Ground state of 23 particles with the Coulomb repulsion 1/r on a sphere under gravity

23 identical classical particles lie on the sphere ρ² + z² = 1, each with the energy U = 10(1 + z) (ρ is the distance from the z axis). Each of the 253 pairs adds v = 1/r, with r the straight-line distance. Enclose the lowest energy E₀ over all configurations.

Bounds are rounded outwards (lower ones down, upper ones up). Gaps come from the printed bounds.

The tangent in r² at r = 1.45 gives v ≥ 1.0344 − 0.16401r² (rounded outwards). All points lie in a ball of squared radius 1, so Σ_pairs r² ≤ 529, while U ≥ 0, and E₀ ≥ 174.

The best of 600 numerical descents (point group Cs), with its particles grouped by place on the meridian, and with distances and energies from the unrounded positions:
particles | ρ | z | azimuths φ (°) | nearest r | ΣU | Σv within
9 | 0.95 to 0.99 | −0.31 to −0.14 | 0 46 81 116 163 204 243 280 319 | 0.57 to 0.59 | 73.4344 | 30.5018
9 | 0.69 to 0.83 | −0.72 to −0.56 | 23 60 103 140 182 221 261 302 341 | 0.5 to 0.51 | 31.3977 | 39.2055
2 | 0.466 | −0.885 | 11 152 | 0.454 | 2.3070 | 1.1389
2 | 0.349 | −0.937 | 220 303 | 0.46 | 1.2609 | 2.1719
1 | 0.233 | −0.973 | 81 | 0.454 | 0.2743 | 0
Pairs between rows add 75.9687 (1 with 2), 14.7601 (1 with 3), 14.5213 (1 with 4), 7.1612 (1 with 5), 23.4921 (2 with 3), 23.0720 (2 with 4), 11.3131 (2 with 5), 6.7640 (3 with 4), 4.4048 (3 with 5), 3.6528 (4 with 5). The total, verified and rounded up, gives E₀ ≤ 366.803.

Let K(x, x′) = Σ_m K_m(s, s′) cos m(φ − φ′), s being the place on the meridian. If each K_m is a positive semidefinite form in a few functions of s, then Σ_ij K, with i = j included, is a sum of squares. Subtracting it and sharing the one-body terms among the pairs gives E₀ ≥ 253 min [v − 2K(x, x′) + W(x) + W(x′)] with W = [U − K(x, x)]/22. With functions adapted to the trial configuration above, a semidefinite program picks K at sampled positions, and the minimum is then bounded rigorously on small cells that cover all positions. Its dual, the relaxed optimum, is a pair distribution that no configuration need have. The table gives its (uncertified) particle count and mean z in zones cut midway between the rows above, omitting zones with under 0.01 and merging neighbours whose means nearly coincide. Gaps are relative to 23a|v′(a)| = 45.6, with a = 0.504 the median nearest distance.
functions for m = 0, 1, … | relaxed optimum | lower bound | gap | seconds
5 2 1 1 | 4.93 at −0.02, 17.86 at −0.76, 0.18 at −0.85, 0.03 at −0.99 | 338.9 | 61% | 4.1
6 4 3 2 1 | 8 at −0.24, 8.26 at −0.59, 3.68 at −0.87, 2.7 at −0.92, 0.36 at −0.99 | 357.68 | 20% | 4.3
9 6 5 4 3 2 1 1 | 9.06 at −0.22, 8.58 at −0.65, 2.24 at −0.85, 2.26 at −0.94, 0.86 at −0.97 | 364.52 | 5.0% | 5.7
12 10 8 7 6 5 4 3 2 1 1 | 8.83 at −0.18, 8.22 at −0.63, 4.51 at −0.89, 0.52 at −0.93, 0.92 at −0.99 | 366.447 | 0.78% | 11
13 12 11 10 9 8 7 6 5 4 3 1 1 | 8.7 at −0.17, 8.56 at −0.63, 4.4 at −0.89, 0.29 at −0.93, 1.05 at −0.99 | 366.550 | 0.55% | 22

Of the best kernel's gap of 0.253 (with shares from unrounded values), 9% is the trial's Σ_ij K. Passing from sampled positions to whole cells loses 58%, and the rest is pairs above the minimum.

The number n of particles with z > cos(7π/8) ≈ −0.924 is 20 in the trial and 21.70 in the best kernel's relaxed optimum. Adding up the table's zones by their means would give 21.66, but the cut runs through a zone. Once n is fixed, pairs with two, one or no particles there can have separate minima. For n = 20 a new kernel gives 190 × 1.448828 + 60 × 1.448992 + 3 × 1.449516 ≥ 366.565. One more kernel is made for n = 0 to 19 together and one for n = 21 to 23 together (43 s in all), and each n takes the best bound from any kernel, the earlier ones included:
n | E, at least
0 to 10 | 366.813
11 | 366.780
12 | 366.749
13 | 366.719
14 | 366.690
15 | 366.663
16 | 366.637
17 | 366.613
18 | 366.591
19 | 366.570
20 | 366.565
21 to 22 | 366.561
23 | 366.565
Bounds above 366.803 rule out all but n = 11 to 23 for a ground state. In all, 366.561 ≤ E₀ ≤ 366.803, a gap of 0.53% against the tangent's 423%.